Frustrating spins 1/2 on an 8-site fragment of the face-centred cubic lattice

All 8 sites have spin s = 1/2. H = Σ J Sᵢ·Sⱼ over 16 bonds:
J = 2 on 2–4, 4–5, 4–6, 4–7
J = 1 on 1–4, 3–4, 5–8, 7–8
J = x on 1–2, 1–3, 1–5, 2–5, 3–6, 3–7, 5–7, 6–7
As x rises from 0, bound the first point x* at which the ground state's total spin changes.

Bounds are rounded outwards (lower ones down, upper ones up), and the intercepts and slopes of the states' lines are rounded up. Percentages come from the printed bounds.

Write H = A + xB. For x ≤ 0, Lieb–Mattis applies to the sublattices {1,2,3,5,6,7} and {4,8}, of spins 6×1/2 = 3 and 2×1/2 = 1, so S = 2. Let E be the lowest energy with S = 2, and F that of the other 4 sectors. Certified diagonalization (<0.1 s) gives, at x = 0:
S | multiplets | energy ≥ | slope ⟨B⟩ ≤
0 | 14 | −3.399 | −0.511
1 | 28 | −3.890 | −0.061
2 | 20 | −4.266 | 1.828
3 | 7 | −2.955 | 1.974
4 | 1 | 2.999 | 2.001

Split B into solvable pieces, with S(…) summing spins:
  0.5 S(1,2,5)² ≥ 0.5×(1/2)×(3/2) = 0.375; likewise S(3,6,7)²
  S₁·S₃ ≥ −(1/2)×(1/2 + 1) = −0.75
  S₅·S₇ ≥ −(1/2)×(1/2 + 1) = −0.75
Subtract the squares' s(s+1) terms, 3×0.75 = 2.25. So B ≥ 2×0.375 − 0.75 − 0.75 − 2.25 = −3. By Weyl, F ≥ −3.89 − 3x while E's state at x = 0 gives E ≤ −4.265 + 1.828x, so x* ≥ 0.375/4.828 ≥ 0.0776.

E and F are concave, so they lie above their chords and below their states' lines ⟨A⟩ + x⟨B⟩. The spin holds while one of E's lines is under F's chords, and has changed once one of F's lines is under E's chords. A coarse scan first finds the spin changed at x = 0.5, so start there.
x = 0.5: E ≥ −3.393 with line −4.208 + 1.633x, and F ≥ −4.007 (S = 1) with line −3.828 − 0.356x.
  −4.265 + 1.828x minus F's chord is −0.375 at 0 and 0.656 at 0.5, so x* ≥ 0.5×0.375/1.031 ≥ 0.181.
  −3.828 − 0.356x minus E's chord is 0.438 at 0 and −0.613 at 0.5, so x* ≤ 0.5×0.438/1.051 ≤ 0.209.
x = 0.2: E ≥ −3.9054 with line −4.2598 + 1.7725x, and F ≥ −3.9192 (S = 1) with line −3.875 − 0.2201x.
  −4.2598 + 1.7725x minus F's chord is −0.3698 at 0 and 0.0139 at 0.2, so x* ≥ 0.2×0.3698/0.3837 ≥ 0.1927.
  −3.875 − 0.2201x minus E's chord is 0.391 at 0 and −0.01362 at 0.2, so x* ≤ 0.2×0.391/0.40462 ≤ 0.1933.

So 0.1927 ≤ x* ≤ 0.1933. The width is 0.31% of the lower end, and Weyl's bound reached 40% of that end. To first order in x, S = 1 would cross at (−3.89 + 4.266)/(1.828 + 0.061) ≈ 0.199. Classical spins start to cant near 0.236. Further diagonalization finds a ground state with S = 1 at x = 0.194 and 0.5; S = 0 at x = 1, 1.5, 2 and 3; S = 1 at x = 5 and 10.